Which excitation classes a density-matrix bound needs: cyanodiazomethane (C₂HN₃) with C1–H at 1.3 Å, (8e, 8o)

The model geometry is planar Cs, with these bond lengths in Å: N1–N2 1.12; C1–N2 1.26; C1–C2 1.41; C2–N3 1.15; C1–H 1.08. Angles: N1–N2–C1 180°, C1–C2–N3 180°, C2–C1–N2 122°, H–C1–N2 120°. From there C1–H is set to 1.3 Å, the pieces moving rigidly. H is the Coulomb Hamiltonian of 8 electrons in the 8 natural orbitals of a ¹A′ CASSCF/6-31G solution, with 13 inner orbitals (11 a′, 2 a″) kept full. This finite model is defined by its integrals in double precision, and its lower bounds say nothing about the continuum.

Orbitals (Cs labels; main atomic weights):
1 (a′): σ(C1–N2, C1–C2); C1 2s 31%, N2 2p 23%, C2 2p 16%
2 (a′): σ(C1–N2, C1–C2); C1 2p 43%, N2 2p 18%, C2 2p 16%
3 (a′): σ(C1–H); H 1s 42%, C1 2p 41%
4 (a″): mixed π; C1 2p 61%, N1 2p 20%
5 (a″): π*(N1–N2, C1–N2); N2 2p 37%, C1 2p 32%
6 (a′): σ*(C1–H); H 1s 54%, C1 2s 21%
7 (a′): σ*(C1–N2, C1–C2); C1 2p 27%, C1 2s 26%, N2 2s 23%
8 (a′): σ*(C1–C2); C1 2p 44%, C2 2s 26%

The determinant Φ with occupations |22220000⟩ lies at −239.4174 hartree. E is H's lowest singlet eigenvalue, in millihartree (mEh) from there, and −E will be called the correlation energy. If operators are sorted by whether each index is filled or empty in Φ, which classes tighten the lower bound?

Energy bounds are rounded outwards (lower ones down, upper ones up). The gaps and percentages that follow come from the printed numbers.

⟨H⟩ is linear in the one- and two-electron density matrices (the moments), so its minimum under conditions that every state obeys is a lower bound, here certified in interval arithmetic. The minimizing moments are called the optimum. With annihilators a, occupations n = a†a and their total N, ⟨B†B⟩ ≥ 0 for any linear combination B of monomials aa (D), a†a† (Q) or a†a (G). For aaa (T1) or a†aa (T2), the three-electron terms cancel in ⟨B†B + BB†⟩ ≥ 0. The moments are spin-invariant, and obey the sum rules ⟨X(N − 8)⟩ = ⟨XS_z⟩ = 0 for X = 1 or a†a.

Full CI (924 ¹A′ functions) gives a state Ψ with the leading weights |22220000⟩ 0.937, |22202000⟩ 0.023, |22020200⟩ 0.013, |12211010⟩ 0.0037, |22111100⟩ 0.0037, |21211001⟩ 0.0029 and occupations 1.987, 1.984, 1.964, 1.936, 0.063, 0.036, 0.016, 0.014. Ψ proves E ≤ −99.567 and is numerically exact, so a lower bound's gap to that is its own slack. DQG gives E ≥ −114.52 in 0.3 s, a gap of 14.953 mEh, or 15% of the correlation energy.

Write o for an annihilator on the filled orbitals 1, 2, 3 and 4, and v for one on the empty 5, 6, 7 and 8. The column Φ has ⟨B†B⟩, or ⟨B†B + BB†⟩, in Φ for a monomial B on distinct spin orbitals. Moments are uncertified. Barring one class of monomials from the B of DQG gives:
class | monomials | Φ | E ≥ without it | factor on the gap
oo (D) | C(8,2) = 28 | 1 | −118.02 | ×1.23
ov (D) | 8×8 = 64 | 0 | −115.02 | ×1.03
vv (D) | C(8,2) = 28 | 0 | −118.11 | ×1.24
o†o† (Q) | C(8,2) = 28 | 0 | −118.29 | ×1.25
o†v† (Q) | 8×8 = 64 | 0 | −115.07 | ×1.04
v†v† (Q) | C(8,2) = 28 | 1 | −118.25 | ×1.25
o†o (G) | 8×8 = 64 | 0 | −137.3 | ×2.52
o†v (G) | 8×8 = 64 | 0 | −494 | ×26.4
v†o (G) | 8×8 = 64 | 1 | −491 | ×26.2
v†v (G) | 8×8 = 64 | 0 | −143.2 | ×2.92

Without vv, the optimum violates D, for example on orbitals 4 [mixed π], 5 [π*(N1–N2, C1–N2)] and 6 [σ*(C1–H)]. Take B₁ = a₄↓a₄↑, B₂ = a₅↓a₅↑ and B₃ = a₆↓a₆↑.
rounded mean of | Ψ | optimum
B₁†B₁ = n₄↑n₄↓ | 0.961 | 0.959
B₂†B₂ = n₅↑n₅↓ | 0.025 | 0.028
B₃†B₃ = n₆↑n₆↓ | 0.014 | 0.017
B₁†B₂ = a†₄↑a†₄↓a₅↓a₅↑ | −0.153 | −0.164
B₁†B₃ = a†₄↑a†₄↓a₆↓a₆↑ | −0.013 | −0.042
B₂†B₃ = a†₅↑a†₅↓a₆↓a₆↑ | 0.003 | −0.008
For B = B₁ + 4B₂ + 2B₃, the last column gives ⟨B†B⟩ = 0.959 + 16×0.028 + 4×0.017 − 8×0.164 − 4×0.042 − 16×0.008 = −0.133, against 0.189 in Ψ.

Without o†o†, the optimum violates Q, for example on orbitals 2 [σ(C1–N2, C1–C2)], 4 [mixed π] and 5 [π*(N1–N2, C1–N2)]. Take B₁ = a†₅↑a†₅↓, B₂ = a†₄↑a†₄↓ and B₃ = a†₂↑a†₂↓.
rounded mean of | Ψ | optimum
B₁†B₁ = (1−n₅↑)(1−n₅↓) = 1 − n₅↑ − n₅↓ + n₅↑n₅↓ | 0.962 | 0.960
B₂†B₂ = (1−n₄↑)(1−n₄↓) = 1 − n₄↑ − n₄↓ + n₄↑n₄↓ | 0.025 | 0.029
B₃†B₃ = (1−n₂↑)(1−n₂↓) = 1 − n₂↑ − n₂↓ + n₂↑n₂↓ | 0.003 | 0.003
B₁†B₂ = a₅↓a₅↑a†₄↑a†₄↓ = a†₄↑a†₄↓a₅↓a₅↑ | −0.153 | −0.164
B₁†B₃ = a₅↓a₅↑a†₂↑a†₂↓ = a†₂↑a†₂↓a₅↓a₅↑ | −0.006 | −0.036
B₂†B₃ = a₄↓a₄↑a†₂↑a†₂↓ = a†₂↑a†₂↓a₄↓a₄↑ | 0.002 | −0.005
For B = B₁ + 4B₂ + 4B₃, the last column gives ⟨B†B⟩ = 0.960 + 16×0.029 + 16×0.003 − 8×0.164 − 8×0.036 − 32×0.005 = −0.288, against 0.202 in Ψ.

Without o†v, the optimum violates G, for example on orbitals 3 [σ(C1–H)], 4 [mixed π], 5 [π*(N1–N2, C1–N2)] and 6 [σ*(C1–H)]. Take B₁ = a†₅↓a₄↓, B₂ = a†₄↑a₅↑ and B₃ = a†₃↑a₆↑.
rounded mean of | Ψ | optimum
B₁†B₁ = n₄↓(1−n₅↓) = n₄↓ − n₄↓n₅↓ | 0.966 | 0.936
B₂†B₂ = (1−n₄↑)n₅↑ = n₅↑ − n₄↑n₅↑ | 0.030 | 0.064
B₃†B₃ = (1−n₃↑)n₆↑ = n₆↑ − n₃↑n₆↑ | 0.016 | 0.063
B₁†B₂ = a†₄↓a₅↓a†₄↑a₅↑ = a†₄↑a†₄↓a₅↓a₅↑ | −0.153 | −0.244
B₁†B₃ = a†₄↓a₅↓a†₃↑a₆↑ = −a†₃↑a†₄↓a₆↑a₅↓ | −0.034 | −0.231
B₂†B₃ = a†₅↑a₄↑a†₃↑a₆↑ = −a†₃↑a†₅↑a₆↑a₄↑ | 0.011 | 0.000
For B = B₁ + 2B₂ + 2B₃, the last column gives ⟨B†B⟩ = 0.936 + 4×0.064 + 4×0.063 − 4×0.244 − 4×0.231 + 8×0.000 = −0.456, against 0.490 in Ψ.

Now add one three-index class to DQG. An eigenvalue is the least value of a condition's mean square over B with coefficients of norm 1, here at the DQG optimum (– if above −10⁻⁵).
class | monomials | Φ | eigenvalue | E ≥ | gap closed
ooo (T1) | C(8,3) = 56 | 1 | – | −114.52 | 0%
oov (T1) | C(8,2)×8 = 224 | 0 | −0.0055 | −109.99 | 30%
ovv (T1) | 8×C(8,2) = 224 | 0 | −0.0039 | −109.95 | 31%
vvv (T1) | C(8,3) = 56 | 1 | – | −114.52 | 0%
o†oo (T2) | 8×C(8,2) = 224 | 0 | −0.0016 | −114.30 | 1.5%
o†ov (T2) | 8×8×8 = 512 | 0 | −0.0041 | −109.62 | 33%
o†vv (T2) | 8×C(8,2) = 224 | 1 | – | −114.52 | 0%
v†oo (T2) | 8×C(8,2) = 224 | 1 | – | −114.52 | 0%
v†ov (T2) | 8×8×8 = 512 | 0 | −0.0048 | −110.48 | 27%
v†vv (T2) | 8×C(8,2) = 224 | 0 | −0.0021 | −114.38 | 0.9%

Within o†ov, the DQG optimum violates T2, for example on orbitals 3 [σ(C1–H)], 4 [mixed π], 5 [π*(N1–N2, C1–N2)] and 6 [σ*(C1–H)]. Take B₁ = a†₃↓a₆↑a₄↑ and B₂ = a†₃↓a₅↑a₃↑ (braces are anticommutators).
rounded mean of | Ψ | DQG
{B₁†, B₁} = (1−n₃↓)n₄↑n₆↑ + n₃↓(1−n₄↑)(1−n₆↑) = n₃↓ − n₃↓n₄↑ − n₃↓n₆↑ + n₄↑n₆↑ | 0.0425 | 0.0441
{B₂†, B₂} = n₃↑(1−n₃↓)n₅↑ + (1−n₃↑)n₃↓(1−n₅↑) | 0.0038 | 0.0016
{B₁†, B₂} = [(1−n₃↓) + n₃↓]a†₄↑a†₆↑a₅↑a₃↑ = a†₄↑a†₆↑a₅↑a₃↑ | −0.0106 | −0.0125
In the last column the cross term's size exceeds the Cauchy–Schwarz limit √(0.0441×0.0016) = 0.0084. For B = B₁ + 3B₂, ⟨B†B + BB†⟩ = 0.0441 + 9×0.0016 − 6×0.0125 = −0.0165, against 0.0131 in Ψ. Alone, this 2×2 block gives E ≥ −114.31, closing 1.4% of the gap.

Two classes in the same B also bring their cross terms. The best six of the 21 pairs within T1 or T2:
pair | their separate shares | E ≥ | gap closed
ooo with ovv | 0% and 31% | −106.48 | 54%
oov with vvv | 30% and 0% | −106.58 | 53%
o†ov with v†oo | 33% and 0% | −106.71 | 52%
o†ov with v†vv | 33% and 0.9% | −107.14 | 49%
o†oo with v†ov | 1.5% and 27% | −107.17 | 49%
o†ov with v†ov | 33% and 27% | −107.41 | 48%

Across ooo and ovv, the DQG optimum violates T1, for example on orbitals 1 [σ(C1–N2, C1–C2)], 3 [σ(C1–H)], 6 [σ*(C1–H)] and 7 [σ*(C1–N2, C1–C2)]. Take B₁ = a₃↓a₃↑a₁↑, B₂ = a₆↓a₆↑a₁↑ and B₃ = a₇↑a₆↓a₃↑.
rounded mean of | Ψ | DQG
{B₁†, B₁} = n₁↑n₃↑n₃↓ + (1−n₁↑)(1−n₃↑)(1−n₃↓) = 1 − n₁↑ − n₃↑ − n₃↓ + n₁↑n₃↑ + n₁↑n₃↓ + n₃↑n₃↓ | 0.9727 | 0.9781
{B₂†, B₂} = n₁↑n₆↑n₆↓ + (1−n₁↑)(1−n₆↑)(1−n₆↓) | 0.0198 | 0.0188
{B₃†, B₃} = n₃↑n₆↓n₇↑ + (1−n₃↑)(1−n₆↓)(1−n₇↑) | 0.0027 | 0.0014
{B₁†, B₂} = [n₁↑ + (1−n₁↑)]a†₃↑a†₃↓a₆↓a₆↑ = a†₃↑a†₃↓a₆↓a₆↑ | −0.1168 | −0.1277
{B₁†, B₃} = −[n₃↑ + (1−n₃↑)]a†₁↑a†₃↓a₇↑a₆↓ = −a†₁↑a†₃↓a₇↑a₆↓ | −0.0120 | −0.0057
{B₂†, B₃} = −[n₆↓ + (1−n₆↓)]a†₁↑a†₆↑a₇↑a₃↑ = −a†₁↑a†₆↑a₇↑a₃↑ | 0.0040 | 0.0040
For B = B₁ + 7B₂ − 8B₃, the last column gives ⟨B†B + BB†⟩ = 0.9781 + 49×0.0188 + 64×0.0014 − 14×0.1277 + 16×0.0057 − 112×0.0040 = −0.1557, against 0.2245 in Ψ. Alone, this 3×3 block gives E ≥ −114.37, closing 1.0% of the gap.

Across oov and vvv, the DQG optimum violates T1, for example on orbitals 2 [σ(C1–N2, C1–C2)], 7 [σ*(C1–N2, C1–C2)] and 8 [σ*(C1–C2)]. Take B₁ = a₈↑a₇↓a₇↑ and B₂ = a₈↑a₂↓a₂↑.
rounded mean of | Ψ | DQG
{B₁†, B₁} = n₇↑n₇↓n₈↑ + (1−n₇↑)(1−n₇↓)(1−n₈↑) = 1 − n₇↑ − n₇↓ − n₈↑ + n₇↑n₇↓ + n₇↑n₈↑ + n₇↓n₈↑ | 0.9815 | 0.9851
{B₂†, B₂} = n₂↑n₂↓n₈↑ + (1−n₂↑)(1−n₂↓)(1−n₈↑) | 0.0017 | 0.0002
{B₁†, B₂} = [n₈↑ + (1−n₈↑)]a†₇↑a†₇↓a₂↓a₂↑ = a†₇↑a†₇↓a₂↓a₂↑ | −0.0270 | −0.0368
In the last column the cross term's size exceeds the Cauchy–Schwarz limit √(0.9851×0.0002) = 0.0140. For B = B₁ + 17B₂, ⟨B†B + BB†⟩ = 0.9851 + 289×0.0002 − 34×0.0368 = −0.2083, against 0.5548 in Ψ. Alone, this 2×2 block gives E ≥ −114.48, closing 0.3% of the gap.

From the best pair, classes are added according to the eigenvalue that they expose at the last optimum.
added | eigenvalue | spin-adapted operators | E ≥ | gap over −E | DQG gap closed | seconds
ooo, ovv | −0.0077 | 112 | −106.48 | 6.9% | 54% | 0.3
oov | −0.0040 | 200 | −104.33 | 4.8% | 68% | 0.5
vvv | −0.00091 | 224 | −103.58 | 4.0% | 73% | 0.5
o†ov | −0.00073 | 416 | −103.43 | 3.9% | 74% | 0.7
v†oo | −0.00073 | 504 | −103.02 | 3.5% | 77% | 0.8
v†vv | −0.00064 | 592 | −101.88 | 2.3% | 85% | 1.2
v†ov | −0.00061 | 784 | −101.145 | 1.6% | 89% | 3.3
o†oo | −0.00038 | 872 | −100.603 | 1.0% | 93% | 4.8
o†vv | −0.00014 | 960 | −99.930 | 0.36% | 98% | 4.0

With 12% of the operators, ooo and ovv bring 55% of what all of T1 and T2 bring.